A one-dimensional cluster ABC with contact forces

The real line holds one particle A of mass 1, one particle B of mass 9 and a fixed centre C. H = Σpᵢ²/2mᵢ + Σgᵢⱼδ(xᵢ − xⱼ) over three pairs (ħ = 1), where g(AB) = −4, g(AC) = 1 and g(BC) = −2. Is ABC stable, and where is the bottom E of its spectrum?

Decimal bounds, including those on the margin of stability, are rounded outwards (lower ones down, upper ones up). Percentages come from the printed bounds.

A pair of reduced mass μ has the cusp exp(−κ|x|), with κ = −μg: κ(AB) = 4 × 9/10 = 18/5, κ(AC) = −1 × 1 = −1 and κ(BC) = 2 × 9 = 18. So AB is bound at −½ × 18/5 × 4 = −36/5 and BC is bound at −½ × 18 × 2 = −18.

Share each particle's kinetic energy equally among its attractive pairs (one for A, two for B), which then have reduced masses μ(AB) = 18/19 and μ(BC) = 18. Dropping the AC repulsion leaves E ≥ −Σμg²/2 = −828/19 ≥ −43.5790.

Barta: E is at least the least Hψ/ψ of any positive ψ. The product ψ of the three cusps cancels every δ, and decays in each gap at the rate a = Σκ of the pairs spanning it. With vᵢ = −∂ᵢ ln ψ/mᵢ, the three orderings up to reflection have
ordering | a | v | Hψ/ψ = −Σ½mv² | probability
ABC | 13/5, 17 | −13/5, −8/5, 0 | −169/50 − 288/25 = −149/10 | 54/103
ACB | 13/5, 108/5 | −13/5, 0, 12/5 | −169/50 − 648/25 = −293/10 | 85/206
BAC | 108/5, 17 | −12/5, 23/5, 0 | −648/25 − 529/50 = −73/2 | 13/206
The least value, in BAC, proves E ≥ −73/2 = −36.5000. The probabilities go as 1/Πa, and averaging gives E ≤ −22871/1030 ≤ −22.2048.

The v need not be a gradient. Squaring ∂ᵢ + mᵢvᵢ proves E ≥ −max Σ½mv² whenever the separation speeds of two neighbours, before and after their exchange, add up to at least −2g: 8 for AB, −2 for AC and 4 for BC. The centre C keeps v = 0. The optimum rounds to this, with v reversed and negated in mirror images.
ordering | v | Σ½mv²
ABC | −3.74, −1.89, 0 | 23.06825
ACB | −2.44, 0, 2.11 | 23.01125
BAC | −1.71, 4.44, 0 | 23.01525
In ACB, for instance, AC has 2.44 − 4.44 = −2 with CAB and CB has 2.11 + 1.89 = 4 with ABC. Hence E ≥ −23.06825.

For an upper bound, let the rate in a gap depend freely on the two groups that it separates: a = 3 for A–BC, 20.7 for B–AC and 17.9 for C–AB.
ordering | probability | v | Σ½mv² | contacts Σga
ABC | 0.4976 | −3, −149/90, 0 | 16.83 | −12 − 35.8 = −47.8
ACB | 0.4303 | −3, 0, 2.3 | 28.31 | 3 − 41.4 = −38.4
BAC | 0.0721 | −2.3, 2.8, 0 | 27.73 | −82.8 + 17.9 = −64.9
The unrounded entries give E ≤ −22.4332, and sums of 3, 8 and 24 such functions give −22.5346, −22.6523 and −22.6766 (0.75 s).

Against E ≤ −22.6766, relative gaps are 92% for shared kinetic energy, 61% for Barta and 1.6% for the unrounded v, whose bound is −23.0361 (9 ms). Dropping the AC repulsion lowers that to −25.747. Uncertified, the optimum's multipliers (and the trial state) give probability 0.428 (0.466) to ABC, 0.468 (0.460) to ACB and 0.104 (0.074) to BAC, while ⟨δ⟩ is 3.20 (3.03) for AB, 2.28 (2.50) for AC and 17.77 (17.89) for BC.

Thresholds are −18 for A + BC, −36/5 for C + AB and 0 for B + AC. So ABC is stable, by at least 4.6766 and at most 5.0361, against A + BC.